Diffusion coefficient of an exclusion process with neighbour-dependent hopping

Each site of an infinite chain is empty (0) or holds a particle (1). Strings of adjacent sites change at these rates:
0100 ⇌ 0010: 2 both ways
0101 ⇌ 0011: 1 both ways
1100 ⇌ 1010: 10 both ways
In equilibrium the sites are independent, and 0, 1 have probabilities 3/4, 1/4. Particles are conserved, so there is no gap: if nothing else is conserved, hydrodynamics predicts that a wave of small wave number k relaxes at the rate Dk². Bound the Green–Kubo coefficient D.

Bounds are rounded outwards (lower ones down, upper ones up). Percentages come from the printed bounds, and the one after “at least” is rounded down.

The density is 1/4, and the particle number's variance per site is χ = 3/16. By the Varadhan–Spohn formula, Dχ is the infimum of ΣPc(d + δG)². The sum is over the forward moves, of probability P, rate c and particle displacement d, and δG is the change in any weighted count G of local patterns. G = 0 gives Dχ ≤ (27/256)(2) + (9/256) + (9/256)(10) = 153/256, so D ≤ 51/16.

Upper bounds. Let N count a pattern, with * for any site. Scaling one count optimally removes b²/A, where b = ΣPc·d·δG and A = ΣPc·δG². For G = N(11), the flux Pc splits by (d, δG) as (1, −1): 45/128, (1, 0): 27/128, (1, 1): 9/256. The best distinct gains from a pattern of up to 4 sites that contains no 0, alone or less its mirror image:
G | b | A | D ≤
N(11) | −81/256 | 99/256 | 1.807
N(1*1) | 81/256 | 1251/2048 | 2.314
N(111) | −81/1024 | 99/1024 | 2.843
N(1*11) | −243/4096 | 243/2048 | 3.030
N(11*1) | 243/4096 | 729/8192 | 2.977
N(1*11) − N(11*1) | −243/2048 | 0.2002 | 2.813

Lower bounds. Take other reversible rates a, of either sign, on the same moves, such that forward minus backward rates in a window equal h(window less its last site) − h(window less its first). Then ΣPa·δG = 0 for every G, and Cauchy–Schwarz gives Dχ ≥ (ΣPad)²/Σ(Pa²/c).
With each rule padded to 4 sites, take a = 2 for 0100→0010, 1 for 0101→0011, 1 for 1100→1010. Then h = 2[*1*] − [*11] + [1*1] − [11*], where brackets test a pattern. So Dχ ≥ (9/32)²/(639/2560), and D ≥ 120/71.
With each rule padded to 6 sites, take a = 5 for 001000→000100, 6 for 001001→000101, 6 for 101000→100100, 7 for 101001→100101, 3 for 001010→000110, 3 for 001011→000111, 4 for 101010→100110, 4 for 101011→100111, 3 for 011000→010100, 4 for 011001→010101, 3 for 111000→110100, 4 for 111001→110101. Then h = 5[**1**] + [**1*1] − 2[**11*] − [**111] − [*1**1] + 3[*1*1*] + [*1*11] − 2[*11**] − [*111*] − [1**1*] + [1*1**] + [11*1*] − [111**]. So Dχ ≥ (207/256)²/(41589/20480), and D ≥ 1.717.

Optimizing over all patterns, or all such rates, within a window:
sites | independent choices of a | D ≥ | D ≤ | seconds
2 | – | – | 1.807 | <0.01
3 | – | – | 1.807 | <0.01
4 | 1 | 1.690 | 1.7813 | <0.01
5 | – | – | 1.7803 | 0.01
6 | 2 | 1.717 | 1.7790 | 0.03
7 | – | – | 1.7786 | 0.1
8 | 5 | 1.7719 | 1.7782 | 0.7
10 | 14 | 1.7747 | – | 1

So 1.7747 ≤ D ≤ 1.7782, a width of 0.20% of the upper bound. The uncorrelated estimate G = 0 is too high by at least 79%. With the same rates at other densities (a on 8 sites, G on 7):
density | bound from G = 0 | D ≥ | D ≤
1/28 | 2.239 | 1.983 | 1.984
1/10 | 2.610 | 1.938 | 1.941
1/2 | 3.250 | 1.355 | 1.362
3/4 | 2.188 | 0.7799 | 0.7815